Deep tunnelling of SiD₃ in propargylsilane

The SiD₃ group of propargylsilane (SMILES C#CC[SiH3]) turns about its Si–C bond. In cm⁻¹, on 2π-periodic functions,

H = −1.88 d²/dφ² + V, V = 771(1 − cos 3φ)/2 + 4(1 − cos 6φ)/2.

V was fitted to MP2/def2-TZVP energies along a relaxed scan, and F = 1.88 comes from the reduced moment of inertia; the rounded numbers define H.

The ground state, of energy E₀, has period 2π/3. The lowest level whose state gains a phase exp(2πi/3) over that angle lies higher by δ. Bound δ without subtracting two energies. All claims are about this model, not about experiment.

Bounds on E₀, δ and the integrals M and R are rounded outwards (lower ones down, upper ones up), but the tabulated q± and ψ± to the nearest. Ratios, percentages and bounds on δ come from the printed numbers.

Put θ = 3φ, let ψ be the ground state, and write M = ∫ψ² dθ and R = ∫ψ⁻² dθ over one period. Write the other state as fψ, with f(θ + 2π) = exp(2πi/3)f(θ). Then δ = min 16.92∫ψ²|f′|²/∫ψ²|f|². Over any period f changes by √3|f|, so by Cauchy–Schwarz 3|f|² ≤ R∫ψ²|f′|², and δ ≥ 50.76/(MR). Since 4·4 < 771, V rises all the way from θ = 0 to π, and ψ falls. Now try f = 1 + (exp(2πi/3) − 1)t, with t(θ) = R⁻¹∫₀^θ ψ⁻². It has |f|² = 1 − 3t(1 − t), and ψ²t ≤ θ/R up to π, so ∫ψ²|f|² ≥ M − 3π²/R and δ ≤ 50.76/(MR − 3π²).

A rough E₀ is enough. With c = cos θ, exp(3.3c) has local energy 205.2412 − 329.664c + 180.2588c² ≥ 54.5, which is Barta's lower bound. The state cos^12(θ/2) has ⟨c⟩ = 12/13 and energy 16.92·12²/92 + 771/26 + 4·25/(13·14) ≈ 26.48 + 29.65 + 0.55. So 54.5 ≤ E₀ ≤ 56.7.

Start at the barrier top with ψ = 1, ψ′ = 0, and follow ψ″ = qψ, q = (V − E₀)/16.92, into the well. By Sturm's comparison a larger q makes ψ larger. On 8 steps of 22.5°, use q₊ = (max V − 54.5)/16.92 or q₋ = (min V − 56.7)/16.92, with values of ψ± at each step's end:

θ | V | q₋ | q₊ | ψ₋ | ψ₊
180° to 157.5° | 771.0 to 742.2 | 40.52 | 42.35 | 6.13 | 6.48
157.5° to 135° | 742.2 to 660.1 | 35.66 | 40.65 | 65.6 | 79.5
135° to 112.5° | 660.1 to 536.4 | 28.35 | 35.79 | 563 | 861
112.5° to 90° | 536.4 to 389.5 | 19.67 | 28.48 | 3530 | 7420
90° to 67.5° | 389.5 to 241.4 | 10.92 | 19.80 | 15000 | 46700
67.5° to 45° | 241.4 to 114.9 | 3.440 | 11.05 | 40900 | 200000
45° to 22.5° | 114.9 to 29.9 | −1.582 | 3.570 | 68700 | 550000
22.5° to 0° | 29.9 to 0.0 | −3.351 | −1.452 | held | 936000

The first entries are cosh(6.365π/8) and cosh(6.507π/8). ψ₋ is held constant from the step on which it would turn down, since the true ψ keeps rising. Integrating exactly, M ≤ 2∫ψ₊² ≤ 5.80×10¹¹ and R ≤ 2∫ψ₋⁻² ≤ 0.3144, which already proves δ ≥ 2.78×10⁻¹⁰ cm⁻¹. The table refines the steps, and its starred rows use 56.556 ≤ E₀ ≤ 56.558, from 13 plane waves and a Schur complement.

steps | M | R | δ | upper/lower | time
8 | [6.88×10⁹, 5.80×10¹¹] | [0.3073, 0.3144] | [2.78×10⁻¹⁰, 2.41×10⁻⁸] | 87 | 2 ms
20 | [2.83×10¹⁰, 1.74×10¹¹] | [0.3075, 0.3094] | [9.42×10⁻¹⁰, 5.84×10⁻⁹] | 6.2 | 3 ms
100 | [5.72×10¹⁰, 8.84×10¹⁰] | [0.30773, 0.30842] | [1.86×10⁻⁹, 2.89×10⁻⁹] | 1.55 | 9 ms
500 | [6.57×10¹⁰, 7.71×10¹⁰] | [0.30780, 0.30833] | [2.13×10⁻⁹, 2.52×10⁻⁹] | 1.18 | 40 ms
2500 | [6.76×10¹⁰, 7.50×10¹⁰] | [0.30782, 0.30831] | [2.19×10⁻⁹, 2.44×10⁻⁹] | 1.11 | 200 ms
2500* | [6.801×10¹⁰, 6.897×10¹⁰] | [0.3082669, 0.3082754] | [2.387×10⁻⁹, 2.422×10⁻⁹] | 1.015 | 200 ms
20000* | [6.842×10¹⁰, 6.855×10¹⁰] | [0.3082703, 0.3082719] | [2.4020×10⁻⁹, 2.4067×10⁻⁹] | 1.0020 | 1.4 s

At 2500 steps the rough E₀ accounts for 86% of ln(upper/lower). In the end E₀ is known to 0.002 cm⁻¹ and δ to 4.7×10⁻¹², or 0.20% of itself; subtraction would need both levels to 14 digits (uncertified, it gives 2.4044×10⁻⁹). Half a tunnelling period of the SiD₃ group in propargylsilane is about 0.0069 s. Mathieu's deep-well formula 101.52·√(2/π)·s^(3/4)·exp(−4√s), with s = 771/16.92 ≈ 45.5674 and the term 4(1 − cos 6φ)/2 ignored, gives 2.67×10⁻⁹, or 1.11 times the lower bound.

Gaps and ratios use the printed bounds unless stated. Intermediate decimals and uncertified values are each rounded from full precision. The final bounds are the row with 20000 steps, and the worked staircase is the first row.